# Ruling out fractional charges with products of consecutive integers: 8 electrons in 6 orbitals of SeO at 1.60 Å

SeO, with its nuclei 1.60 Å apart along z. We keep 8 electrons in 6 atom-centred combinations of ROHF/def2-SVP orbitals of the triplet, and freeze the other 34. They are 1 = sp(Se→O), 2 = sp(O→Se), 3 = px(Se), 4 = px(O), 5 = py(Se), 6 = py(O). Only h_pp and the Coulomb integrals (pp|qq) are kept, with the mean field of the other repulsion integrals included in h.

H = Σ h_pq E_pq + ½ Σ (pq|rs) (E_pq E_rs − δ_qr E_ps), where E_pq = a†_p↑ a_q↑ + a†_p↓ a_q↓. It is defined by these rounded integrals, in millihartree, with h_pq = h_qp and (pq|rs) = (qp|rs) = (rs|pq). Any others are zero.
h11 = −3209, h22 = −4923, h33 = −2713, h44 = −4202, h55 = −2713, h66 = −4202
(11|11) = 493, (11|22) = 451, (11|33) = 403, (11|44) = 370, (11|55) = 403, (11|66) = 370, (22|22) = 1016, (22|33) = 314, (22|44) = 753, (22|55) = 314, (22|66) = 753, (33|33) = 439, (33|44) = 282, (33|55) = 388, (33|66) = 276, (44|44) = 755, (44|55) = 276, (44|66) = 681, (55|55) = 439, (55|66) = 282, (66|66) = 755

Proved bounds with decimals are rounded down, and the gaps between bounds come from the printed numbers. Means, estimates and other approximate numbers below are rounded one at a time, so a list of them can miss its exact total in the last digit, and one that shows as zero may just be small. The bounds and gains that are used to compare choices come from unrounded coefficients, so a proof with rounded ones can differ from them. Choices that are combined are tuned again together, so their gains do not simply add.

With no hopping, H depends only on the occupations n_p, which are 0, 1 or 2 and add up to 8:
H = Σ h_pp n_p + ½ Σ (pp|pp) n_p (n_p − 1) + Σ_{p<q} (pp|qq) n_p n_q.
Its lowest value E belongs to the best way of assigning whole electrons to the atoms' orbitals. Finding that is hard in general, and a lower bound that is to stay tight as a real molecule's bonds are pulled apart has to solve a problem of this type. The aim is to prove which assignment is best without listing them all.

## Letting the occupations be any real numbers

Eliminate n6 with the total, and complete the square in each of the others. The weights are all positive, and the constant that is left gives E ≥ −17409.4. All the squares vanish when every orbital has the same potential, as in electronegativity equalization, which happens at
n ≈ (0.13, 2.48, 1.57, 1.12, 1.57, 1.12).

## A good assignment

Rounding these so as to keep their total gives the occupations 022121, with the energy −17219. Now try moving one electron at a time.
From 022121, the best moves change the energy by −114 for 3 → 4, −108 for 3 → 6, −108 for 5 → 4 and −114 for 5 → 6. Take 3 → 4.
From 021221, the best moves change the energy by 68 for 4 → 1, 6 for 4 → 6, 33 for 5 → 1 and 6 for 5 → 3. None of them lowers it, so E ≤ −17333.

## Using that they are integers

Any sum q of occupations, with signs, is an integer, so (q − k)(q − k − 1) ≥ 0 for every integer k. Products of any two of the n_p and 2 − n_p are nonnegative too. We may subtract positive multiples of these from H, so long as its quadratic part stays positive, and complete the squares again. A product can help only if it is negative where the bound is now reached. And if the proof is to be exact, the product must be zero for the best assignment.

So in each round we use the unrounded occupations to evaluate (q − k)(q − k − 1) for every short sum q, with the k that makes it lowest, and every product of two of the n_p and 2 − n_p. Each table below has up to ten of the negative ones, picked to favour those that are short, strongly negative, and zero for our assignment. Rounding their tuned multiples can make the quadratic part negative, so we try five choices of safety margin and number of decimals, and keep the first whose bound rounds up to the highest integer.

## Round 1

With sums of up to four occupations, there are 302 products to choose from.

| product | its value there | gain, if it alone is added (computed) |
| --- | --- | --- |
| (2 − n1)(2 − n2) | −0.90 | 23 |
| (n2 − 2)(n2 − 3) | −0.25 | 23 |
| (n3 − 1)(n3 − 2) | −0.24 | 7 |
| (n5 − 1)(n5 − 2) | −0.24 | 7 |
| n1 (n1 − 1) | −0.12 | 1 |
| n2 (2 − n2) | −1.19 | 23 |
| (n1 + n2 − 2)(n1 + n2 − 3) | −0.24 | 6 |
| (n2 + n4 − 3)(n2 + n4 − 4) | −0.24 | 9 |
| (n2 + n6 − 3)(n2 + n6 − 4) | −0.24 | 9 |
| (n3 − n6)(n3 − n6 − 1) | −0.25 | 5 |

Each of these is zero for 021221.

Tuning all the multiples together, and leaving out those that add little, subtract
46.6(2 − n1)(2 − n2) + 22.4(n3 − 1)(n3 − 2) + 22.4(n5 − 1)(n5 − 2) + 25.4(n1 + n2 − 2)(n1 + n2 − 3) + 34(n2 + n4 − 3)(n2 + n4 − 4) + 33.9(n2 + n6 − 3)(n2 + n6 − 4)
Completing the squares exactly then gives E ≥ −17353.9.

## Round 2

With the best multiples the quadratic part becomes flat in some directions, so the bound is now reached on a whole line or plane, and what matters is a product's mean over a distribution there. The distribution that the products so far can't rule out has means and variances of about
(0.36, 2.03, 1.49, 1.32, 1.49, 1.32) and (0.13, 0.01, 0.25, 0.23, 0.25, 0.23).

| product | its mean there | gain, if it alone is added (computed) |
| --- | --- | --- |
| n1 (n1 − 1) | −0.10 | 1 |
| (n1 − n2 + 2)(n1 − n2 + 1) | −0.16 | 1 |
| (n3 − n6)(n3 − n6 − 1) | −0.13 | 0 |
| (n4 + n6 − 2)(n4 + n6 − 3) | −0.20 | 11 |
| (n4 − n5 + 1)(n4 − n5) | −0.13 | 0 |
| (n1 + n3 + n5 − 3)(n1 + n3 + n5 − 4) | −0.22 | 21 |
| (n1 + n3 − n6)(n1 + n3 − n6 − 1) | −0.16 | 0 |
| (n1 + n5 − n4)(n1 + n5 − n4 − 1) | −0.16 | 0 |
| (n2 + n4 + n6 − 4)(n2 + n4 + n6 − 5) | −0.22 | 21 |
| (n1 + n2 + n3 + n5 − 5)(n1 + n2 + n3 + n5 − 6) | −0.20 | 11 |

Each of these is zero for 021221.

Tuning all the multiples together, and leaving out those that add little, subtract in all
61(2 − n1)(2 − n2) + 20(n3 − 1)(n3 − 2) + 24(n5 − 1)(n5 − 2) + 36(n2 + n4 − 3)(n2 + n4 − 4) + 32(n2 + n6 − 3)(n2 + n6 − 4) + 4(n1 − n2 + 2)(n1 − n2 + 1) + 144(n2 + n4 + n6 − 4)(n2 + n4 + n6 − 5)
Completing the squares exactly then gives E ≥ −17333.5.

## Result

Every assignment has an integer energy, so the bound can be rounded up. That proves that E = −17333 exactly for this Hamiltonian, and that no assignment is better than 021221. Letting the occupations be any real numbers made the first bound too low by about 76 millihartree.

# The same method for 8 electrons in 6 orbitals of SeO at 1.90 Å

SeO, with its nuclei 1.90 Å apart along z. We keep 8 electrons in 6 atom-centred combinations of ROHF/def2-SVP orbitals of the triplet, and freeze the other 34. They are 1 = sp(Se→O), 2 = sp(O→Se), 3 = px(Se), 4 = px(O), 5 = py(Se), 6 = py(O). Only h_pp and the Coulomb integrals (pp|qq) are kept, with the mean field of the other repulsion integrals included in h.

H = Σ h_pq E_pq + ½ Σ (pq|rs) (E_pq E_rs − δ_qr E_ps), where E_pq = a†_p↑ a_q↑ + a†_p↓ a_q↓. It is defined by these rounded integrals, in millihartree, with h_pq = h_qp and (pq|rs) = (qp|rs) = (rs|pq). Any others are zero.
h11 = −2974, h22 = −4389, h33 = −2586, h44 = −3995, h55 = −2586, h66 = −3995
(11|11) = 481, (11|22) = 376, (11|33) = 398, (11|44) = 320, (11|55) = 398, (11|66) = 320, (22|22) = 910, (22|33) = 275, (22|44) = 734, (22|55) = 275, (22|66) = 734, (33|33) = 435, (33|44) = 250, (33|55) = 385, (33|66) = 247, (44|44) = 771, (44|55) = 247, (44|66) = 695, (55|55) = 435, (55|66) = 250, (66|66) = 771

With no hopping, H depends only on the occupations n_p, which are 0, 1 or 2 and add up to 8:
H = Σ h_pp n_p + ½ Σ (pp|pp) n_p (n_p − 1) + Σ_{p<q} (pp|qq) n_p n_q.
Its lowest value E belongs to the best way of assigning whole electrons to the atoms' orbitals.

## Letting the occupations be any real numbers

Eliminate n6 with the total, and complete the square in each of the others. The weights are all positive, and the constant that is left gives E ≥ −16090.4. All the squares vanish when every orbital has the same potential, as in electronegativity equalization, which happens at
n ≈ (0.86, 1.93, 1.37, 1.24, 1.37, 1.24).

## A good assignment

Rounding these so as to keep their total gives the occupations 122111, with the energy −16027. Now try moving one electron at a time.
From 122111, the best moves change the energy by 54 for 1 → 5, 16 for 3 → 1, 0 for 3 → 5 and 66 for 5 → 1. None of them lowers it, so E ≤ −16027.

## Round 1

With sums of up to four occupations, there are 302 products to choose from.

| product | its value there | gain, if it alone is added (computed) |
| --- | --- | --- |
| (n3 − 1)(n3 − 2) | −0.23 | 5 |
| (n4 − 1)(n4 − 2) | −0.18 | 3 |
| (n5 − 1)(n5 − 2) | −0.23 | 5 |
| (n6 − 1)(n6 − 2) | −0.18 | 3 |
| n1 (n1 − 1) | −0.12 | 1 |
| (n3 + n4 − 2)(n3 + n4 − 3) | −0.24 | 4 |
| (n3 + n6 − 2)(n3 + n6 − 3) | −0.24 | 4 |
| (n4 + n5 − 2)(n4 + n5 − 3) | −0.24 | 4 |
| (n4 + n6 − 2)(n4 + n6 − 3) | −0.25 | 16 |
| (n5 + n6 − 2)(n5 + n6 − 3) | −0.24 | 4 |

Each of these is zero for 122111.

Tuning all the multiples together, and leaving out those that add little, subtract
24(n3 − 1)(n3 − 2) + 24(n5 − 1)(n5 − 2) + 67(n4 + n6 − 2)(n4 + n6 − 3)
Completing the squares exactly then gives E ≥ −16062.9.

## Round 2

With the best multiples the quadratic part becomes flat in some directions, so the bound is now reached on a whole line or plane, and what matters is a product's mean over a distribution there. The distribution that the products so far can't rule out has means and variances of about
(0.87, 2.32, 1.41, 1.00, 1.41, 1.00) and (0.00, 0.00, 0.24, 0.00, 0.24, 0.00).

| product | its mean there | gain, if it alone is added (computed) |
| --- | --- | --- |
| (n2 − 2)(n2 − 3) | −0.22 | 0 |
| n1 (n1 − 1) | −0.11 | 0 |
| n2 (2 − n2) | −0.74 | 1 |
| n5 (2 − n2) | −0.45 | 0 |
| (n1 − n2 + 2)(n1 − n2 + 1) | −0.25 | 0 |
| (n2 + n4 − 3)(n2 + n4 − 4) | −0.22 | 1 |
| (n2 + n6 − 3)(n2 + n6 − 4) | −0.22 | 1 |
| (n2 − n4 − 1)(n2 − n4 − 2) | −0.22 | 0 |
| (n2 − n6 − 1)(n2 − n6 − 2) | −0.22 | 0 |
| (n3 + n5 − 2)(n3 + n5 − 3) | −0.15 | 1 |

Each of these is zero for 122111.

Tuning all the multiples together, and leaving out those that add little, subtract in all
24(n3 − 1)(n3 − 2) + 25(n5 − 1)(n5 − 2) + 64(n4 + n6 − 2)(n4 + n6 − 3) + 17(n2 + n6 − 3)(n2 + n6 − 4) + 17(n3 + n5 − 2)(n3 + n5 − 3)
Completing the squares exactly then gives E ≥ −16058.9.

## Round 3

With the best multiples the quadratic part becomes flat in some directions, so the bound is now reached on a whole line or plane, and what matters is a product's mean over a distribution there. The distribution that the products so far can't rule out has means and variances of about
(0.81, 1.94, 1.00, 1.33, 1.81, 1.10) and (0.10, 0.18, 0.00, 0.08, 0.16, 0.04).

| product | its mean there | gain, if it alone is added (computed) |
| --- | --- | --- |
| (n4 − 1)(n4 − 2) | −0.14 | 1 |
| (n1 + n2 − 2)(n1 + n2 − 3) | −0.17 | 1 |
| (n1 + n5 − 2)(n1 + n5 − 3) | −0.23 | 0 |
| (n1 − n4 + 1)(n1 − n4) | −0.25 | 3 |
| (n1 − n6 + 1)(n1 − n6) | −0.19 | 1 |
| (n2 + n4 − 3)(n2 + n4 − 4) | −0.18 | 2 |
| (n3 + n4 − 2)(n3 + n4 − 3) | −0.14 | 0 |
| (n4 − n6)(n4 − n6 − 1) | −0.17 | 1 |
| (n1 + n3 + n5 − 3)(n1 + n3 + n5 − 4) | −0.23 | 31 |
| (n2 + n4 + n6 − 4)(n2 + n4 + n6 − 5) | −0.23 | 31 |

Each of these is zero for 122111.

Tuning all the multiples together, and leaving out those that add little, subtract in all
24(n3 − 1)(n3 − 2) + 24(n5 − 1)(n5 − 2) + 24(n4 + n6 − 2)(n4 + n6 − 3) + 18(n3 + n5 − 2)(n3 + n5 − 3) + 210(n2 + n4 + n6 − 4)(n2 + n4 + n6 − 5)
Completing the squares exactly then gives E ≥ −16027.6.

## Result

Every assignment has an integer energy, so the bound can be rounded up. That proves that E = −16027 exactly for this Hamiltonian, and that no assignment is better than 122111. Letting the occupations be any real numbers made the first bound too low by about 63 millihartree.

# The same method for 8 electrons in 6 orbitals of SeO at 3.30 Å

SeO, with its nuclei 3.30 Å apart along z. We keep 8 electrons in 6 atom-centred combinations of ROHF/def2-SVP orbitals of the triplet, and freeze the other 34. They are 1 = p(Se→O), 2 = p(O→Se), 3 = px(Se), 4 = px(O), 5 = py(Se), 6 = py(O). Only h_pp and the Coulomb integrals (pp|qq) are kept, with the mean field of the other repulsion integrals included in h.

H = Σ h_pq E_pq + ½ Σ (pq|rs) (E_pq E_rs − δ_qr E_ps), where E_pq = a†_p↑ a_q↑ + a†_p↓ a_q↓. It is defined by these rounded integrals, in millihartree, with h_pq = h_qp and (pq|rs) = (qp|rs) = (rs|pq). Any others are zero.
h11 = −2269, h22 = −3500, h33 = −2188, h44 = −3508, h55 = −2188, h66 = −3508
(11|11) = 424, (11|22) = 187, (11|33) = 377, (11|44) = 176, (11|55) = 377, (11|66) = 176, (22|22) = 769, (22|33) = 161, (22|44) = 704, (22|55) = 161, (22|66) = 704, (33|33) = 432, (33|44) = 155, (33|55) = 382, (33|66) = 154, (44|44) = 796, (44|55) = 154, (44|66) = 717, (55|55) = 432, (55|66) = 155, (66|66) = 796

With no hopping, H depends only on the occupations n_p, which are 0, 1 or 2 and add up to 8:
H = Σ h_pp n_p + ½ Σ (pp|pp) n_p (n_p − 1) + Σ_{p<q} (pp|qq) n_p n_q.
Its lowest value E belongs to the best way of assigning whole electrons to the atoms' orbitals.

## Letting the occupations be any real numbers

Eliminate n6 with the total, and complete the square in each of the others. The weights are all positive, and the constant that is left gives E ≥ −13651.9. All the squares vanish when every orbital has the same potential, as in electronegativity equalization, which happens at
n ≈ (1.26, 1.41, 1.30, 1.37, 1.30, 1.37).

## A good assignment

Rounding these so as to keep their total gives the occupations 121211, with the energy −13337. Now try moving one electron at a time.
From 121211, the best moves change the energy by −266 for 2 → 1, −263 for 2 → 5, −264 for 4 → 3 and −264 for 4 → 5. Take 2 → 1.
From 211211, the best moves change the energy by 4 for 1 → 3, 3 for 1 → 5, 3 for 4 → 2 and 0 for 4 → 6. None of them lowers it, so E ≤ −13603.

## Round 1

With sums of up to four occupations, there are 302 products to choose from.

| product | its value there | gain, if it alone is added (computed) |
| --- | --- | --- |
| (n1 − 1)(n1 − 2) | −0.19 | 3 |
| (n2 − 1)(n2 − 2) | −0.24 | 9 |
| (n3 − 1)(n3 − 2) | −0.21 | 3 |
| (n4 − 1)(n4 − 2) | −0.23 | 8 |
| (n5 − 1)(n5 − 2) | −0.21 | 3 |
| (n6 − 1)(n6 − 2) | −0.23 | 8 |
| (n1 + n3 − 2)(n1 + n3 − 3) | −0.25 | 7 |
| (n1 + n5 − 2)(n1 + n5 − 3) | −0.25 | 7 |
| (n1 + n6 − 2)(n1 + n6 − 3) | −0.23 | 3 |
| (n3 + n5 − 2)(n3 + n5 − 3) | −0.24 | 6 |

Each of these is zero for 211211.

Tuning all the multiples together, and leaving out those that add little, subtract
34.5(n2 − 1)(n2 − 2) + 38.6(n4 − 1)(n4 − 2) + 38.6(n6 − 1)(n6 − 2) + 24.7(n1 + n3 − 2)(n1 + n3 − 3) + 24.7(n1 + n5 − 2)(n1 + n5 − 3) + 21.2(n3 + n5 − 2)(n3 + n5 − 3)
Completing the squares exactly then gives E ≥ −13609.5.

## Round 2

With the best multiples the quadratic part becomes flat in some directions, so the bound is now reached on a whole line or plane, and what matters is a product's mean over a distribution there. The distribution that the products so far can't rule out has means and variances of about
(0.85, 2.00, 1.50, 1.08, 1.50, 1.08) and (0.00, 0.00, 0.23, 0.07, 0.23, 0.07).

| product | its mean there | for 211211 | gain, if it alone is added (computed) |
| --- | --- | --- | --- |
| n1 (n1 − 1) | −0.13 | 2 | 0 |
| (n1 + n2 − 2)(n1 + n2 − 3) | −0.13 | 0 | 0 |
| (n3 + n4 − 2)(n3 + n4 − 3) | −0.20 | 0 | 0 |
| (n3 − n6)(n3 − n6 − 1) | −0.20 | 0 | 0 |
| (n4 + n6 − 2)(n4 + n6 − 3) | −0.13 | 0 | 2 |
| (n5 + n6 − 2)(n5 + n6 − 3) | −0.20 | 0 | 0 |
| (n1 + n5 + n6 − 3)(n1 + n5 + n6 − 4) | −0.20 | 0 | 0 |
| (n2 + n3 + n4 − 4)(n2 + n3 + n4 − 5) | −0.20 | 0 | 0 |
| (n2 + n6 − n3 − 1)(n2 + n6 − n3 − 2) | −0.20 | 0 | 0 |
| (n3 + n4 − n6 − 1)(n3 + n4 − n6 − 2) | −0.25 | 0 | 0 |

Tuning all the multiples together, and leaving out those that add little, subtract in all
22.7(n2 − 1)(n2 − 2) + 38.8(n4 − 1)(n4 − 2) + 38.8(n6 − 1)(n6 − 2) + 24.5(n1 + n3 − 2)(n1 + n3 − 3) + 24.6(n1 + n5 − 2)(n1 + n5 − 3) + 23.2(n3 + n5 − 2)(n3 + n5 − 3) + 2.1(n1 + n2 − 2)(n1 + n2 − 3) + 14.4(n4 + n6 − 2)(n4 + n6 − 3)
Completing the squares exactly then gives E ≥ −13607.5.

## Round 3

With the best multiples the quadratic part becomes flat in some directions, so the bound is now reached on a whole line or plane, and what matters is a product's mean over a distribution there. The distribution that the products so far can't rule out has means and variances of about
(0.86, 1.59, 1.50, 1.28, 1.50, 1.27) and (0.00, 0.24, 0.23, 0.20, 0.23, 0.20).

| product | its mean there | for 211211 | gain, if it alone is added (computed) |
| --- | --- | --- | --- |
| n1 (n1 − 1) | −0.12 | 2 | 0 |
| (n3 + n4 − 2)(n3 + n4 − 3) | −0.10 | 0 | 0 |
| (n3 − n6)(n3 − n6 − 1) | −0.10 | 0 | 0 |
| (n5 + n6 − 2)(n5 + n6 − 3) | −0.10 | 0 | 0 |
| (n1 + n3 + n5 − 3)(n1 + n3 + n5 − 4) | −0.12 | 0 | 4 |
| (n1 + n5 + n6 − 3)(n1 + n5 + n6 − 4) | −0.16 | 0 | 0 |
| (n2 + n3 + n4 − 4)(n2 + n3 + n4 − 5) | −0.16 | 0 | 0 |
| (n2 + n4 − n5 − 1)(n2 + n4 − n5 − 2) | −0.16 | 0 | 0 |
| (n2 + n6 − n3 − 1)(n2 + n6 − n3 − 2) | −0.16 | 0 | 0 |
| (n3 + n4 − n6 − 1)(n3 + n4 − n6 − 2) | −0.18 | 0 | 0 |

Tuning all the multiples together, and leaving out those that add little, subtract in all
30(n2 − 1)(n2 − 2) + 39(n4 − 1)(n4 − 2) + 39(n6 − 1)(n6 − 2) + 23(n1 + n3 − 2)(n1 + n3 − 3) + 22(n1 + n5 − 2)(n1 + n5 − 3) + 24(n3 + n5 − 2)(n3 + n5 − 3) + 5(n4 + n6 − 2)(n4 + n6 − 3) + 66(n1 + n3 + n5 − 3)(n1 + n3 + n5 − 4)
Completing the squares exactly then gives E ≥ −13603.9.

## Result

Every assignment has an integer energy, so the bound can be rounded up. That proves that E = −13603 exactly for this Hamiltonian, and that no assignment is better than 211211. Letting the occupations be any real numbers made the first bound too low by about 49 millihartree.

# The same method for 14 electrons in 10 orbitals of methyl nitrite with its O2–N–O4 angle at 120°

Methyl nitrite (CH₃NO₂, SMILES CON=O, with its heavy atoms numbered from the left), with its O2–N–O4 angle set to 120°. Its heavy atoms lie in the xy plane. Bond lengths in Å: C–O2 1.42; O2–N 1.33; N–O4 1.20. We keep 14 electrons in 10 atom-centred combinations of RHF/6-31G orbitals, and freeze the other 18. They are 1 = sp(O2→N), 2 = sp(N→O2), 3 = sp(C→O2), 4 = sp(O2→C), 5 = sp(O2), 6 = sp(N), 7 = pz(O2), 8 = pz(N), 9 = pz(O4), 10 = p(O4). Only h_pp and the Coulomb integrals (pp|qq) are kept, with the mean field of the other repulsion integrals included in h.

H = Σ h_pq E_pq + ½ Σ (pq|rs) (E_pq E_rs − δ_qr E_ps), where E_pq = a†_p↑ a_q↑ + a†_p↓ a_q↓. It is defined by these rounded integrals, in units of 5 millihartree, with h_pq = h_qp and (pq|rs) = (qp|rs) = (rs|pq). Any others are zero.
h1,1 = −1563, h2,2 = −1361, h3,3 = −897, h4,4 = −1515, h5,5 = −1430, h6,6 = −1209, h7,7 = −1414, h8,8 = −1236, h9,9 = −1042, h10,10 = −1048
(1,1|1,1) = 205, (1,1|2,2) = 110, (1,1|3,3) = 80, (1,1|4,4) = 168, (1,1|5,5) = 153, (1,1|6,6) = 78, (1,1|7,7) = 158, (1,1|8,8) = 84, (1,1|9,9) = 51, (1,1|10,10) = 52, (2,2|2,2) = 185, (2,2|3,3) = 55, (2,2|4,4) = 85, (2,2|5,5) = 79, (2,2|6,6) = 136, (2,2|7,7) = 85, (2,2|8,8) = 146, (2,2|9,9) = 74, (2,2|10,10) = 75, (3,3|3,3) = 147, (3,3|4,4) = 103, (3,3|5,5) = 74, (3,3|6,6) = 43, (3,3|7,7) = 81, (3,3|8,8) = 48, (3,3|9,9) = 41, (3,3|10,10) = 43, (4,4|4,4) = 213, (4,4|5,5) = 143, (4,4|6,6) = 63, (4,4|7,7) = 158, (4,4|8,8) = 69, (4,4|9,9) = 47, (4,4|10,10) = 48, (5,5|5,5) = 183, (5,5|6,6) = 64, (5,5|7,7) = 148, (5,5|8,8) = 66, (5,5|9,9) = 42, (5,5|10,10) = 43, (6,6|6,6) = 167, (6,6|7,7) = 65, (6,6|8,8) = 137, (6,6|9,9) = 67, (6,6|10,10) = 67, (7,7|7,7) = 160, (7,7|8,8) = 70, (7,7|9,9) = 46, (7,7|10,10) = 46, (8,8|8,8) = 152, (8,8|9,9) = 76, (8,8|10,10) = 75, (9,9|9,9) = 162, (9,9|10,10) = 146, (10,10|10,10) = 163

With no hopping, H depends only on the occupations n_p, which are 0, 1 or 2 and add up to 14:
H = Σ h_pp n_p + ½ Σ (pp|pp) n_p (n_p − 1) + Σ_{p<q} (pp|qq) n_p n_q.
Its lowest value E belongs to the best way of assigning whole electrons to the atoms' orbitals.

## Letting the occupations be any real numbers

Eliminate n10 with the total, and complete the square in each of the others. The weights are all positive, and the constant that is left gives E ≥ −10004.08. All the squares vanish when every orbital has the same potential, as in electronegativity equalization, which happens at
n ≈ (1.17, 1.08, 0.41, 2.21, 2.76, 2.01, 0.35, 0.80, 1.68, 1.54).

## A good assignment

Rounding these so as to keep their total gives the occupations 1112220122, with the energy −9858. Now try moving one electron at a time.
From 1112220122, the best moves change the energy by −97 for 9 → 1, −106 for 9 → 7, −100 for 10 → 1 and −108 for 10 → 7. Take 10 → 7.
From 1112221121, the best moves change the energy by 14 for 3 → 1, 7 for 3 → 7, 8 for 7 → 1 and 2 for 9 → 10. None of them lowers it, so E ≤ −9966.

## Round 1

With sums of up to four occupations, there are 2450 products to choose from.

| product | its value there | gain, if it alone is added (computed) |
| --- | --- | --- |
| (n1 − 1)(n1 − 2) | −0.14 | 0.5 |
| (n10 − 1)(n10 − 2) | −0.25 | 3.2 |
| (n4 − 2)(n4 − 3) | −0.16 | 1.0 |
| (n5 − 2)(n5 − 3) | −0.18 | 1.3 |
| (n9 − 1)(n9 − 2) | −0.22 | 1.5 |
| n3 (n3 − 1) | −0.24 | 9.0 |
| n4 (2 − n5) | −1.67 | 12.8 |
| n5 (2 − n5) | −2.09 | 12.8 |
| n7 (n7 − 1) | −0.23 | 1.1 |
| n8 (n8 − 1) | −0.16 | 0.5 |

Each of these is zero for 1112221121.

Tuning all the multiples together, and leaving out those that add little, subtract
11(n1 − 1)(n1 − 2) + 9(n10 − 1)(n10 − 2) + 12(n4 − 2)(n4 − 3) + 6(n9 − 1)(n9 − 2) + 44 n3 (n3 − 1) + 17 n4 (2 − n5)
Completing the squares exactly then gives E ≥ −9974.74.

## Round 2

With the best multiples the quadratic part becomes flat in some directions, so the bound is now reached on a whole line or plane, and what matters is a product's mean over a distribution there. The distribution that the products so far can't rule out has means and variances of about
(1.06, 1.09, 0.18, 2.14, 2.01, 2.08, 1.35, 0.78, 1.79, 1.52) and (0.05, 0.00, 0.15, 0.12, 0.00, 0.00, 0.02, 0.00, 0.16, 0.25).

| product | its mean there | gain, if it alone is added (computed) |
| --- | --- | --- |
| (n7 − 1)(n7 − 2) | −0.20 | 0.6 |
| n4 (2 − n4) | −0.42 | 1.3 |
| n8 (n8 − 1) | −0.17 | 0.5 |
| (n1 + n7 − 2)(n1 + n7 − 3) | −0.23 | 1.8 |
| (n2 + n7 − 2)(n2 + n7 − 3) | −0.21 | 0.4 |
| (n3 + n4 − 2)(n3 + n4 − 3) | −0.21 | 1.5 |
| (n3 − n9 + 2)(n3 − n9 + 1) | −0.24 | 0.2 |
| (n5 + n7 − 3)(n5 + n7 − 4) | −0.22 | 0.9 |
| (n6 + n7 − 3)(n6 + n7 − 4) | −0.21 | 0.5 |
| (n9 + n10 − 3)(n9 + n10 − 4) | −0.21 | 4.1 |

Each of these is zero for 1112221121.

Tuning all the multiples together, and leaving out those that add little, subtract in all
16(n1 − 1)(n1 − 2) + 5(n10 − 1)(n10 − 2) + 10(n9 − 1)(n9 − 2) + 44 n3 (n3 − 1) + 20 n4 (2 − n5) + 7 n4 (2 − n4) + 5 n8 (n8 − 1) + 9(n1 + n7 − 2)(n1 + n7 − 3) + 5(n3 + n4 − 2)(n3 + n4 − 3) + 2(n5 + n7 − 3)(n5 + n7 − 4) + 24(n9 + n10 − 3)(n9 + n10 − 4)
Completing the squares exactly then gives E ≥ −9966.89.

## Result

Every assignment has an integer energy, so the bound can be rounded up. That proves that E = −9966 exactly for this Hamiltonian, and that no assignment is better than 1112221121. Letting the occupations be any real numbers made the first bound too low by about 190 millihartree.